Lower bounds from smaller clusters, for a negative biexciton with hole masses 3 and 1 and electron masses 2, 2 and 1 in a plane

Five point charges move in a continuous plane, with H = Σ pᵢ²/2mᵢ + Σᵢ<ⱼ qᵢqⱼ/rᵢⱼ and ħ = 1. Particles 1 to 5 have charges +1, −1, −1, +1, −1 and masses 3, 2, 2, 1, 1. E is the bottom of the spectrum, at zero total momentum, with identical particles symmetric in space. Labels such as 12 name groups of particles. Bound E by splitting H.

Bounds are rounded outwards (lower ones down, upper ones up), with each ν in the sums over pairs rounded down. Gaps, and percentages of them, come from the printed numbers.

If H is split into pieces, E is at least the sum of their ground energies. An attraction −g/r with kinetic energy νk²/2, where the momentum k is conjugate to the separation, has the ground energy −2g²/ν. An isolated pair has ν = 1/mᵢ + 1/mⱼ:
attracting pairs | g | ν | energy alone
12, 13 | 1 | 5/6 | −2.4
15 | 1 | 4/3 | −1.5
24, 34 | 1 | 1.5 | −4/3
45 | 1 | 2 | −1

Drop the repulsions (14, 23, 25, 35) and divide each particle's kinetic energy equally among its attractions. Rounded down, the pairs get ν₁₂ = ν₁₃ = 0.3611; ν₁₅ = 11/18; ν₂₄ = ν₃₄ = 7/12; ν₄₅ = 5/6, so E ≥ −2[2 × 1/0.3611 + 1/(11/18) + 2 × 1/(7/12) + 1/(5/6)] ≥ −23.608. Better, particle 1 gives 0.49 to 12, 0.49 to 13 and 0.02 to 15; 2 gives 0.79 to 12 and 0.21 to 24; 3 gives 0.79 to 13 and 0.21 to 34; 4 gives 0.45 to 24, 0.45 to 34 and 0.1 to 45; 5 gives 0.55 to 15 and 0.45 to 45. Then ν₁₂ = ν₁₃ = 0.5583; ν₁₅ = 0.5566; ν₂₄ = ν₃₄ = 0.555; ν₄₅ = 0.55, and E ≥ −2[2 × 1/0.5583 + 1/0.5566 + 2 × 1/0.555 + 1/0.55] ≥ −21.602.

At zero total momentum p₁ can be eliminated, and any combination Σcₙpₙ with cⱼ − cᵢ = 1 (and c₁ = 0) is conjugate to the separation of i and j. A semidefinite program picks
k₁₂ = p₂ + 0.278p₃ + 0.459p₄ + 0.298p₅, ν₁₂ = 0.655
k₁₃ = 0.278p₂ + p₃ + 0.459p₄ + 0.298p₅, ν₁₃ = 0.655
k₁₅ = 0.164p₂ + 0.164p₃ + 0.286p₄ + p₅, ν₁₅ = 0.883
k₂₄ = −0.323p₂ + 0.108p₃ + 0.677p₄ + 0.132p₅, ν₂₄ = 0.848
k₃₄ = 0.108p₂ − 0.323p₃ + 0.677p₄ + 0.132p₅, ν₃₄ = 0.848
k₄₅ = −0.068p₂ − 0.068p₃ − 0.453p₄ + 0.547p₅, ν₄₅ = 1.009
To three decimals, Σνk² is 0.832p₂² + 0.832p₃² + 1.333p₄² + 1.331p₅² + 0.667p₂·p₃ + 0.667p₂·p₄ + 0.665p₂·p₅ + 0.667p₃·p₄ + 0.665p₃·p₅ + 0.667p₄·p₅, and twice the kinetic energy is 0.833p₂² + 0.833p₃² + 1.333p₄² + 1.333p₅² + 0.667p₂·p₃ + 0.667p₂·p₄ + 0.667p₂·p₅ + 0.667p₃·p₄ + 0.667p₃·p₅ + 0.667p₄·p₅. Unrounded, the latter minus the former is positive semidefinite. So E ≥ −2[2 × 1/0.655 + 1/0.883 + 2 × 1/0.848 + 1/1.009] ≥ −15.072.

A triple can also keep part of a repulsion. Each takes a positive part of the kinetic form, which fixes its three ν (rounded here, with their shares of the isolated values; the rest of each is spent in triples that lack that pair). Its energy is at least inf (hφ)/φ for its Hamiltonian h and any φ > 0 (Barta). Here log φ is a polynomial of 255 terms in compactified distances, and Bernstein expansions verify the infimum. With optimized shares:
123: potential −0.43/r₁₂ − 0.43/r₁₃ + 0.57/r₂₃, with ν₁₂ = 0.3221 (39%), ν₁₃ = 0.3221 (39%), ν₂₃ = 0.0950 (9.5%). Its pair 12 alone would have −1.148, and the triple is above −1.1635.
125 (and likewise 135): potential −0.31/r₁₂ − 0.435/r₁₅ + 0.47/r₂₅, with ν₁₂ = 0.2409 (29%), ν₁₅ = 0.4624 (35%), ν₂₅ = 0.2020 (13%). Its pair 15 alone would have −0.8184, and the triple is above −0.8330.
124 (and likewise 134): potential −0.26/r₁₂ − 0.36/r₂₄ + 0.42/r₁₄, with ν₁₂ = 0.2247 (27%), ν₂₄ = 0.4071 (27%), ν₁₄ = 0.0508 (3.8%). Its pair 24 alone would have −0.6367, and the triple is above −0.6446.
234: potential −0.3/r₂₄ − 0.3/r₃₄ + 0.43/r₂₃, with ν₂₄ = 0.3581 (24%), ν₃₄ = 0.3581 (24%), ν₂₃ = 0.0159 (1.6%). Its pair 24 alone would have −0.5027, and the triple is above −0.5097.
245 (and likewise 345): potential −0.34/r₂₄ − 0.42/r₄₅ + 0.53/r₂₅, with ν₂₄ = 0.3885 (26%), ν₄₅ = 0.5819 (29%), ν₂₅ = 0.0605 (4.0%). Its pair 45 alone would have −0.6063, and the triple is above −0.6135.
145: potential −0.13/r₁₅ − 0.16/r₄₅ + 0.16/r₁₄, with ν₁₅ = 0.2054 (15%), ν₄₅ = 0.2631 (13%), ν₁₄ = 0.0110 (0.83%). Its pair 45 alone would have −0.1946, and the triple is above −0.2214.
So E ≥ −1.1635 − 2 × 0.8330 − 2 × 0.6446 − 0.5097 − 2 × 0.6135 − 0.2214 ≥ −6.077.

From above, 300 correlated Gaussians give E ≤ −4.205, in ball arithmetic. Relative to that energy:
pieces | E ≥ | gap | seconds
pairs, equal shares | −23.608 | 461% | –
pairs, tuned shares | −21.602 | 414% | –
pairs, mixed momenta | −15.072 | 258% | 0.04
triples | −6.077 | 45% | 330
Thus −6.077 ≤ E ≤ −4.205, from the row for triples. Triples close 83% of the gap that pairs leave.

The rest is uncertified. The triples' own trial energies add up to −5.997, so up to about 4.3% of their gap comes from bounding them, and the rest from the splitting. With the repulsions dropped, the best triples would give about −14.4. In the Gaussian state the repulsion is 1.48 (14), 1.55 (23) and 1.72 (25, 35), or 44% of the pairs' gap of 10.867. Each triple's mean in that state exceeds its bound. The last column is the loss, relative to |E|, of the best splitting without that triple and its copies.
triple | mean | excess, over all copies | loss without it
123 | −1.0003 | 0.1632 | 19%
125 (×2) | −0.6352 | 0.3956 | 22%
124 (×2) | −0.4573 | 0.3746 | 26%
234 | −0.2131 | 0.2966 | 8.9%
245 (×2) | −0.3870 | 0.4530 | 24%
145 | −0.0336 | 0.1878 | 1.3%

The relaxations' optimal ⟨1/r⟩, beside the Gaussian state's:
pairs | coupling | pairs' optimum | triples' optimum | Gaussians
12, 13 | −1 | 6.11 | 3.2 | 3.34
14 | +1 | dropped | 0.95 | 1.48
15 | −1 | 4.53 | 2.2 | 1.17
23 | +1 | dropped | 0.86 | 1.55
24, 34 | −1 | 4.72 | 2.3 | 2.03
25, 35 | +1 | dropped | 0.69 | 0.862
45 | −1 | 3.96 | 1.9 | 1.25